Saturation field of competing exchange on the bilayer dice lattice, J = (1, −3, 0.4)

Spins 1/2 sit on the infinite bilayer dice lattice. Its 2D cell has six sites (A1, A2, B1 to B4), and B2(1,0) is B2 shifted by (1,0) cells. Each cell's 15 bonds form three symmetry classes:
class 1, J₁ = 1: A1–B2, A1–B2(1,0), A1–B2(0,1), A1–B3, A1–B3(−1,0), A1–B3(0,−1), A2–B1, A2–B1(1,0), A2–B1(0,1), A2–B4, A2–B4(−1,0), A2–B4(0,−1) (in a layer, making separate nets)
class 2, J₂ = −3: B1–B2, B3–B4 (rungs, making dimers)
class 3, J₃ = 0.4: A1–A2 (rungs, making dimers)
H = Σ J Sᵢ·Sⱼ − h Σ Sᶻᵢ counts each bond once, with ħ = 1. Bound h*, the least h at which the fully polarized state is a ground state.

Bounds are rounded outwards (lower ones down, upper ones up), and a tiny safety margin can shift even round values. Gaps come from the printed bounds.

Let p₁, p₂, p₃ average the singlet projector Π = 1/4 − S·S by class, and n average ν = 1/2 − Sᶻ. A cell's energy exceeds the polarized state's by −12p₁ + 6p₂ − 0.4 p₃ + 6hn. Since 0 ≤ Πᵢⱼ ≤ νᵢ + νⱼ, and the antiferromagnetic couplings sum to 6.4 at A1 and 3 at B1, h* ≤ 6.4.

Give a magnon, or one flipped spin, the amplitudes u = 2, 2, −1, −1, −1, −1 on A1, A2, B1, B2, B3, B4 in every cell. A bond's Π is then (Δu)²/2, and by class Σ(Δu)² is 12 × 3² = 108, 0 and 0. So h* ≥ 108/(2 × 12) = 9/2 = 4.5.

A search for compact bound states of two, three or four magnons found none that beats one magnon.

Spread the coefficients of −12p₁ + 6p₂ − 0.4 p₃ + 6hn over a cluster to make an operator W, perhaps with added terms whose weights cancel over equivalent places. If W ≥ 0, then summing its symmetry copies shows that no state lies below the polarized one, so h* ≤ h. Here is one of 8 clusters tried with tuned weights, the best trade-off of bound and simplicity in its size range:
I, a square: A1, A2, B1, B2
The table has the best h at which a search by Newton's method certified each, to 0.001, with the number of free weights in brackets.
cluster | sites | equal weights | tuned weights | added pair terms | added three-site terms | gap relative to 4.500 | seconds
I | 4 | 4.501 | none free | none free | none free | 0.022% | <0.1

At h = 4.51, number the sites of I from 1 to 4 and share out these weights evenly:
Π, class 1, total −12: −12 over 1–4, 2–3
Π, class 2, total 6: 6 over 3–4
Π, class 3, total −0.4: −0.4 over 1–2
ν, A sites, total 9.02: 9.02 over 1, 2
ν, B sites, total 18.04: 18.04 over 3, 4
With 1 to 4 flipped spins, W's lowest levels are 0.012, 0.65, 14, 27. Interval Cholesky factorization proves W ≥ 0.011 outside the polarized state, where it vanishes, so h* ≤ 4.51. The table's 4.501 comes from a separate certificate at that h, with equal weights.

The best upper bound is the table's entry for I with equal weights, whose certificate isn't printed. So 4.500 ≤ h* ≤ 4.501. The two sides are only 0.001 apart.